Bound states of a network with six attractive vertices and three leads

The wires are AB, AI, DF of length 1; CD, CE, DG, EI, GI, HJ of length 2; BC, FH, FI, JK of length 3. Half-infinite leads start at B, C and I. A continuous ψ has the energy ∫ψ′² + Σαψ(vertex)², with α = −3 at J; α = −2 at A, C, G, H and I; α = 0 at B, D, F and K; α = 2 at E. Count the levels λ = −κ² below the continuum, and bound them.

Bounds on λ and κ are rounded outwards (lower ones down, upper ones up), and for the supersolution κ coth κℓ is rounded down and κ/sinh κℓ up. Percentages and factors come from the printed bounds, and are rounded up.

For given vertex values, named after the vertices, the least energy is approached with ψ linear on the wires and nearly constant on the leads:

4B²/3 − 2C²/3 + 2D² + 3E² + 5F²/3 − G² − 7H²/6 + I²/3 − 13J²/6 + K²/3 − 2AB − 2AI − 2BC/3 − CD − CE − 2DF − DG − EI − 2FH/3 − 2FI/3 − GI − HJ − 2JK/3
= (1/3)(K − J)² − (5/2)(J + H/5)² − (16/15)(H + 5F/16)² + (4/3)(B − 3A/4 − C/4)² − (3/4)(A + C/3 + 4I/3)² + 3(E − C/6 − I/6)² − (3/4)(C + 2D/3 − I/3)² + (85/48)(F − 48D/85 − 16I/85)² + (451/255)(D − 255G/902 − 181I/902)² − (2059/1804)(G + 1083I/2059)² + (3806/2059)I².

With five negative squares, there are exactly five negative levels.

Cutting every wire at its midpoint lowers all levels, and forcing ψ = 0 at a vertex's neighbours raises the lowest. Either way, each attractive vertex is left at the centre of a star, whose κ solves one equation.

vertex | cut star | pinned star
A | κ[2 tanh(κ/2)] = 2, κ ≤ 1.544 | unbound: Σ1/ℓ = 2 ≥ 2
C | κ[1 + 2 tanh(κ) + tanh(3κ/2)] = 2, κ ≤ 0.679 | κ[1 + 2 coth(2κ) + coth(3κ)] = 2, κ ≥ 0.367
G | κ[2 tanh(κ)] = 2, κ ≤ 1.2 | κ[2 coth(2κ)] = 2, κ ≥ 0.957
H | κ[tanh(κ) + tanh(3κ/2)] = 2, κ ≤ 1.142 | κ[coth(2κ) + coth(3κ)] = 2, κ ≥ 0.977
I | κ[1 + tanh(κ/2) + 2 tanh(κ) + tanh(3κ/2)] = 2, κ ≤ 0.633 | unbound: Σ1/ℓ = 7/3 ≥ 2
J | κ[tanh(κ) + tanh(3κ/2)] = 3, κ ≤ 1.579 | κ[coth(2κ) + coth(3κ)] = 3, κ ≥ 1.49

So −2.50 ≤ λ₁ ≤ −2.22.

For given vertex values, the least energy plus κ²∫ψ² is a quadratic form. Its matrix Q has the diagonal α + κ×(leads) + Σκ coth κℓ and the off-diagonals −κ/sinh κℓ. At κ = 1.51, (κ coth κℓ, κ/sinh κℓ) is (1.664, 0.702) for ℓ = 1; (1.517, 0.148) for ℓ = 2; (1.510, 0.033) for ℓ = 3. Rounded down and applied to (2, 1, 1, 1, 1, 1, 1, 3, 1, 20, 1), Q gives

A: 1.328×2 − 0.702×(1 + 1) = 1.252
B: 4.684×1 − 0.702×2 − 0.033×1 = 3.247
C: 4.054×1 − 0.033×1 − 0.148×(1 + 1) = 3.725
D: 4.698×1 − 0.148×(1 + 1) − 0.702×1 = 3.7
E: 5.034×1 − 0.148×(1 + 1) = 4.738
F: 4.684×1 − 0.702×1 − 0.033×(3 + 1) = 3.85
G: 1.034×1 − 0.148×(1 + 1) = 0.738
H: 1.027×3 − 0.033×1 − 0.148×20 = 0.088
I: 5.718×1 − 0.702×2 − 0.148×(1 + 1) − 0.033×1 = 3.985
J: 0.027×20 − 0.148×3 − 0.033×1 = 0.063
K: 1.510×1 − 0.033×20 = 0.85

Such a positive vector with no negative row (a supersolution) makes Q positive semidefinite, so λ₁ ≥ −2.2801. In general Q has one negative pivot for each level below −κ². Take the pivots from A to K.

At κ = 1.508 they are 1.33, 4.31, 4.05, 4.69, 5.03, 4.57, 1.03, 1.02, 5.28, 0.0022, 1.02, and at 1.507 the negative one is K's −9.4, so −2.2741 ≤ λ₁ ≤ −2.2710.
At κ = 1 they are 0.626, 2.16, 2.07, 3.35, 4.04, 3.11, 0.050, 0.039, 0.043, −3.20, 1.01, and at 0.999 the negative ones are I's −0.032 and J's −2.6, so −1.0000 ≤ λ₂ ≤ −0.9980.
At κ = 0.937 they are 0.554, 1.80, 1.84, 3.19, 3.92, 2.93, −0.065, −0.078, 2.09, 0.035, 0.583, and at 0.936 the negative ones are G's −0.067, H's −0.080 and K's −0.31, so −0.8780 ≤ λ₃ ≤ −0.8760.
At κ = 0.877 they are 0.488, 1.41, 1.61, 3.05, 3.80, 2.76, −0.173, −0.188, 0.019, −0.663, 0.910, and at 0.876 the negative ones are G's −0.17, H's −0.19, I's −0.013 and J's −0.67, so −0.7692 ≤ λ₄ ≤ −0.7673.
At κ = 0.431 they are 0.122, −5.69, 0.180, 1.21, 1.16, 0.621, −1.77, −0.944, 0.342, −1.73, 0.539, and at 0.43 the negative ones are B's −5.7, G's −2.1, H's −0.95, I's −0.15 and J's −1.5, so −0.18577 ≤ λ₅ ≤ −0.18490.

Against those upper bounds, κ² of the deepest cut stars overstates the binding energies by at most 9.8%, a factor of 2.4, 65%, 70% and a factor of 2.5, and the supersolution, with κ set just above the numerical ground state's, overstates the first by at most 0.41%.